Temple and Lehmann bounds for an attractive power law in the d wave

In the continuum in three dimensions, H = −∇² + V(r) (ħ = 1, mass ½), with V(r) = −1/r^(1/3). Bound the lowest level E with ℓ = 2, using N-term polynomials in r times r³ e^(−0.25r) or in r² times r³ e^(−0.01r²) as reduced radial functions. Errors are relative to the binding energy.

Bounds are rounded outwards (lower ones down, upper ones up), and Temple's parameter ρ is rounded down. Errors and the gap come from the printed numbers.

Temple's bound, E ≥ ⟨H⟩ − σ²/(ρ − ⟨H⟩) with σ² = ⟨H²⟩ − ⟨H⟩², follows from (H − E)(H − ρ) ≥ 0. It needs a ρ above ⟨H⟩ and no higher than the rest of this sector's spectrum. Interval arithmetic shows V ≥ −0.26818 − 2.06/r. That Coulomb potential, a constant plus −b/r with b = 2.06, adds −b²/(2n + 6)² to that constant for n nodes. It therefore has its second level at −0.26818 − (2.06/8)² ≈ −0.33449, so take ρ = −0.335. For reference, node counting gives −0.368062184 < E < −0.368062183. The tables give the N-term Ritz upper bound, that state's variance and Temple bound, and Lehmann's lower bound. Brackets give errors from the middle of the node count's interval.

For u = r³ e^(−0.25r), Hu/u = 1.5/r − 1/r^(1/3) − 0.0625. ⟨1/r⟩ = 1/12 ≈ 0.083333333 and ⟨1/r^(1/3)⟩ ≈ 0.42885726, so ⟨H⟩ ≈ −0.36635726. The square is 2.25/r² − 3/r^(4/3) − 0.1875/r + 1/r^(2/3) + 0.125/r^(1/3) + 0.00390625, so ⟨H²⟩ ≈ 0.0187500000 − 0.1135210388 − 0.0156250000 + 0.1872567265 + 0.0536071572 + 0.0039062500 ≈ 0.13437409 and σ² ≈ 0.00015645. Temple subtracts 0.00015645/0.031357 ≈ 0.004989.
With u normalized and ru added, the matrices of 1, H and H² are S ≈ [[1, 14], [14, 224]], H ≈ [[−0.366357, −5.0931], [−5.0931, −79.6775]] and G ≈ [[0.134374, 1.85491], [1.85491, 28.4467]]. From the unrounded entries, Ritz's equation is λ² + 0.6833857λ + 0.1160996 ≈ 0. Lehmann's bound, the best Temple bound in the span, is the root below ρ of det(G − ρH − λ(H − ρS)), here λ² + 0.6370649λ + 0.09872829 ≈ 0.
N | Ritz | its σ² | its Temple bound | Lehmann
1 | −0.36635 (0.47%) | 0.000156 | −0.3714 (0.91%) | −0.3714 (0.91%)
2 | −0.36727 (0.22%) | 0.000218 | −0.3741 (1.6%) | −0.3709 (0.77%)
3 | −0.36776 (0.082%) | 0.0000722 | −0.3700 (0.53%) | −0.36884 (0.21%)
4 | −0.368037 (0.0068%) | 4.82×10⁻⁶ | −0.36819 (0.035%) | −0.368134 (0.020%)
6 | −0.36806159 (0.00016%) | 3.69×10⁻⁷ | −0.368073 (0.0029%) | −0.3680673 (0.0014%)
8 | −0.368062172 (3.1×10⁻⁶%) | 4.03×10⁻⁹ | −0.36806230 (0.000032%) | −0.36806229 (0.000029%)
At N = 8 (70 ms), the Ritz state's innermost 1% of probability carries 39% of σ², and its outermost 1% carries 27%. The node count's ρ = −0.3199 would take Lehmann's bound to −0.368062250 (0.000018%).

For u = r³ e^(−0.01r²), Hu/u = −1/r^(1/3) + 0.14 − 0.0004r². ⟨1/r^(1/3)⟩ ≈ 0.43553107 and ⟨r²⟩ = 175, so ⟨H⟩ ≈ −0.36553107. The square is 1/r^(2/3) − 0.28/r^(1/3) + 0.0196 + 0.0008r^(5/3) − 0.000112r² + 0.00000016r⁴, so ⟨H²⟩ ≈ 0.19153844 − 0.12194870 + 0.01960000 + 0.05807081 − 0.01960000 + 0.00630000 ≈ 0.13396055 and σ² ≈ 0.00034759. Temple subtracts 0.00034759/0.030531 ≈ 0.01138.
Adding r²u gives S ≈ [[1, 175], [175, 39375]], H ≈ [[−0.365531, −63.8385], [−63.8385, −13846.3]] and G ≈ [[0.133961, 23.347], [23.347, 4907.75]]. From the unrounded entries, Ritz's equation is λ² + 0.673779λ + 0.112672 ≈ 0. Lehmann's is λ² + 0.653753λ + 0.104347 ≈ 0.
N | Ritz | its σ² | its Temple bound | Lehmann
1 | −0.3655 (0.70%) | 0.000348 | −0.3770 (2.4%) | −0.3770 (2.4%)
2 | −0.3655 (0.70%) | 0.000351 | −0.3771 (2.5%) | −0.3769 (2.4%)
3 | −0.36755 (0.14%) | 0.000144 | −0.3720 (1.1%) | −0.3712 (0.85%)
4 | −0.36766 (0.11%) | 0.000123 | −0.3715 (0.93%) | −0.3710 (0.80%)
6 | −0.36795 (0.030%) | 0.0000553 | −0.3697 (0.44%) | −0.3695 (0.39%)
8 | −0.368020 (0.011%) | 0.0000288 | −0.36890 (0.23%) | −0.36882 (0.21%)
At N = 8 (60 ms), the Ritz state's innermost 1% of probability carries 61% of σ², and its outermost 1% carries 4%.

With ρ = −0.335, the tables give at best −0.36806229 ≤ E ≤ −0.368062172, a gap of 0.000032%.